How strongly can electrons and light ions of charge 2 bind?

Electrons of charge −1 and mass 1 neutralize ions of charge 2 and principal masses 0.5, 0.5 and 1.5, in three dimensions, with Coulomb forces, in Hartree units. Both are fermions, whose numbers of flavours (spins and valleys, electrons first) are (2, 8), (6, 1), (6, 8), (8, 1) or (12, 4). We bound e, the least energy per ion over all numbers of particles.

The ratios of lower to upper bounds come from the printed numbers, and are rounded up.

Freeze one species, and let the other, with ν flavours and density ρ, move among them. By the Lieb–Thirring inequality its kinetic energy is at least K∫ρ^(5/3), with K = 0.3(6π²/(1.456ν))^(2/3)/m, where the geometric mean mass m is 1 for electrons and 0.7212 for ions. Each step is rounded to the safe side.

Baxter's inequality bounds the whole Coulomb energy by −pΣ1/Dᵢ, Dᵢ being a moving particle's distance to the nearest frozen one, and p = 5 for electrons or 8 for ions. Add and subtract μ for each moving particle. Minimizing over ρ, the well (p/r − μ)₊ around each frozen particle costs at most w/√μ, with w = (π²/2)(0.6/K)^(3/2)p³. So e ≥ −2μ − w/√μ for electrons, and −μ − 2w/√μ for ions.

Flavours | (2, 8) | (6, 1) | (6, 8) | (8, 1) | (12, 4)
electrons move: K | 2.235 | 1.074 | 1.074 | 0.8869 | 0.6769
w | 85.81 | 257.6 | 257.6 | 343.3 | 514.8
best μ | 7.72 | 16.1 | 16.1 | 19.5 | 25.5
e ≥ | −46.4 | −96.4 | −96.4 | −117 | −153
ions move: K | 1.229 | 4.919 | 1.229 | 4.919 | 1.952
w | 861.9 | 107.7 | 861.9 | 107.7 | 430.6
best μ | 90.6 | 22.6 | 90.6 | 22.6 | 57.0
e ≥ | −272 | −68.0 | −272 | −68.0 | −172

Thomas–Fermi theory keeps the screening. By Teller's theorem its molecules lie above their separate atoms. For an atom of charge z, any screened potential zχ(br)/r with χ(0) = 1 gives E ≥ −1.6π(0.6/K)^(3/2)z^(5/2)I/√b − z²bJ/2, with I = ∫χ^(5/2)dy/√y and J = ∫χ′²dy. The best b turns that into −cz^(7/3)/K.

χ(y) | I, a Beta function | J | c ≤
(1 − y)⁴, cut at 1 | B(1/2, 11) = 0.5405 | 16/7 | 2.309
(1 − y)⁵, cut at 1 | B(1/2, 27/2) = 0.4869 | 25/9 | 2.298
(1 + y)^(−1/2) | B(1/2, 3/4) = 2.396 | 1/8 | 2.365
(1 + y)^(−3/2) | B(1/2, 13/4) = 1.022 | 9/16 | 2.212

By the Lieb–Oxford inequality, exchange and correlation gain at most 1.64∫ρ^(4/3). A share x of the kinetic energy caps that at 1.64²/(4xK) for each moving particle (all for unit charge; moving ions have z = 1/2, and 16 times the energy). So e ≥ −a/(1 − x) − s/x, which at best is −(√a + √s)², with the atoms' a = 11.15/K and s = 1.3448/K for electrons, and 14.05/K and 10.7584/K for ions. Finally, split H = (T₁ + θV) + (T₂ + (1 − θ)V) to use both kinetic energies. Bounds −A and −B go with the coupling's square, so e ≥ −θ²A − (1 − θ)²B, or −AB/(A + B) at best.

Flavours | (2, 8) | (6, 1) | (6, 8) | (8, 1) | (12, 4)
electrons move: a | 4.989 | 10.39 | 10.39 | 12.58 | 16.48
s | 0.6018 | 1.253 | 1.253 | 1.517 | 1.987
e ≥ | −9.06 | −18.9 | −18.9 | −22.9 | −30.0
ions move: a | 11.44 | 2.857 | 11.44 | 2.857 | 7.198
s | 8.754 | 2.188 | 8.754 | 2.188 | 5.512
e ≥ | −40.3 | −10.1 | −40.3 | −10.1 | −25.4
electrons' θ, by Teller | 0.82 | 0.35 | 0.68 | 0.31 | 0.46
e ≥, both, by Baxter | −39.7 | −39.9 | −71.2 | −43.1 | −81.0
e ≥, both, by Teller | −7.40 | −6.59 | −12.9 | −7.01 | −13.8

From above, distant atoms with two electrons in one spherical 1s orbital and the direction-averaged reduced mass 9/23 give e ≤ −1.114. Fermi seas at ion density n give tn^(2/3) − un^(1/3), or −u²/(4t) at best.

Flavours | (2, 8) | (6, 1) | (6, 8) | (8, 1) | (12, 4)
t, kinetic | 10.70 | 10.71 | 5.963 | 9.938 | 5.269
u, exchange | 3.674 | 4.916 | 3.103 | 4.798 | 3.308
e ≤, seas | −0.315 | −0.564 | −0.403 | −0.579 | −0.519
best lower/best upper | 6.65 | 5.92 | 11.6 | 6.30 | 12.4

So the matter is stable, and its binding is known to within a factor that runs from 5.92 to 12.4.